Closed-form bounds for [14]annulene in the Hubbard model

The molecule is C₁₄H₁₄, with the SMILES C1=CC=CC=CC=CC=CC=CC=C1. Its 14 carbons, numbered in that order, have one π orbital each, and the 14 bonds are 1–2–…–14 and 1–14. The Hamiltonian is H = −t Σ hᵢⱼ + U Σ nᵢ↑nᵢ↓, where hᵢⱼ = Σσ (c†ᵢσ cⱼσ + h.c.) hops along a bond. Here t = 1 and U = 4, so energies are in units of t.

We bracket E₀, the lowest energy of this finite lattice model with 14 π electrons, from the bond graph and its spectrum. Working figures are rounded, while bounds come from interval arithmetic.

Bounds are rounded outwards (lower ones down, upper ones up), and working figures to the nearest. Gaps and percentages come from the printed bounds, and a percentage after “at least” is rounded down.

The graph is bipartite, with the seven atoms 1, 3, 5, 7, 9, 11 and 13 on one sublattice and seven on the other, so by Lieb's theorem the ground state has spin 0. Its adjacency matrix A has no zero eigenvalues, and the eigenvalues are ±x, where y = x² solves y⁷ − 14y⁶ + 77y⁵ − 210y⁴ + 294y³ − 196y² + 49y − 4 = 0. So x = 2, 1.8019 (twice), 1.2470 (twice) and 0.4450 (twice). Dropping the repulsion gives E₀ ≥ −2Σx ≥ −17.976.

At half filling the repulsion equals 2Σ(nᵢ − 1)². Shared equally among each atom's bonds, it leaves 14 dimers, whose lowest states are singlets at w/2 − √(w²/4 + 4), with w the mean of 4/degree over the two ends.

degrees | bonds | w | energy ≥
2 and 2 | 14 | 2 | −1.2361

These add up to −17.3054. Give each atom all of its repulsion and half of each hop. Its d neighbours act as one orbital with hopping √d/2, so that star's lowest energy is 1 − √(1 + d). With 14 of degree 2, E₀ ≥ −14×0.7321 = −10.2494.

Langer and Mattis's bound splits H − 14 by spin, into two copies of Tσ + Σsᵢ(nᵢσ − ½), where Tσ is one spin's hopping and sᵢ = 2nᵢ,−σ − 1 = ±1 is conserved. With s the diagonal matrix of those signs, each is at least −½tr√(A² + 1 − (As + sA)). Changing sign on one sublattice reverses only the last term, so by concavity it can be dropped:
E₀ ≥ 14 − tr√(A² + 1) ≈ 14 − 2(2.2361 + 2×2.0608 + 2×1.5984 + 2×1.0945) = −9.4870, and the certified bound is E₀ ≥ −9.488.

For upper bounds, let the two spins fill the negative levels of −A with opposite staggered potentials ±Δ. At Δ = 1.5, with ω = √(x² + Δ²), each eigenvalue ±x contributes −x²/ω to the hopping energy and Δ/ω to the total staggered moment.

x | eigenvalues | ω | x²/ω | Δ/ω
2.0000 | 2 | 2.5000 | 1.6000 | 0.6000
1.8019 | 4 | 2.3445 | 1.3849 | 0.6398
1.2470 | 4 | 1.9506 | 0.7972 | 0.7690
0.4450 | 4 | 1.5646 | 0.1266 | 0.9587

The hopping energy is −12.4348, and the moment per atom is m = 0.76214. Each atom's double occupancy is (1 − mᵢ²)/4, and uneven moments only lower the total, so this spin-density wave's repulsion is at most 14(1 − m²) ≈ 5.8680, and E₀ ≤ −6.566.

The free determinant Φ can also be mixed with Σ(nᵢ↑ − ½)(nᵢ↓ − ½)Φ. Φ's bond orders pᵢⱼ = (sign A)ᵢⱼ are 0.642 (1–2) up to symmetry. Before rounding, they have Σp⁴ = 2.4286 over all pairs and Σp³ = 3.7044 over bonds. By Wick's theorem the new state has norm² v = (14 + 2×2.4286)/16 = 1.1786, and lies (17.9756 + 2×3.7044)/(4v) = 5.3844 above Φ. This two-state mixture has about −3.9756 + 2.6922 − √(2.6922² + 16v), and gives E₀ ≤ −6.392.

A product of singlets puts the two-electron ground state on 1–14, 2–3, 4–5, 6–7, 8–9, 10–11 and 12–13 (2 − √8 = −0.8284 each). The other seven bonds average to zero, so E₀ ≤ −5.798.

With the spin-density wave, −9.488 ≤ E₀ ≤ −6.566, a gap of 45% of that state's binding energy from separate atoms. A matrix-product state of bond dimension 200 reaches −8.087, so at least 52% of that gap is on the upper side. Redoing the closed-form constructions at other U, with Δ retuned (to 0, the free determinant, for U ≤ 1), gives:

U | E₀ ≥ | ≤ spin-density wave | ≤ two-state mixture | ≤ product of singlets | gap to the best of these
0.5 | −16.345 | −16.225 | −16.280 | −12.358 | 0.40%
1 | −14.937 | −14.475 | −14.686 | −10.930 | 1.7%
2 | −12.655 | −10.999 | −11.742 | −8.652 | 7.8%
8 | −6.049 | −3.444 | 3.624 | −3.304 | 76%
16 | −3.352 | −1.743 | 23.140 | −1.723 | 92%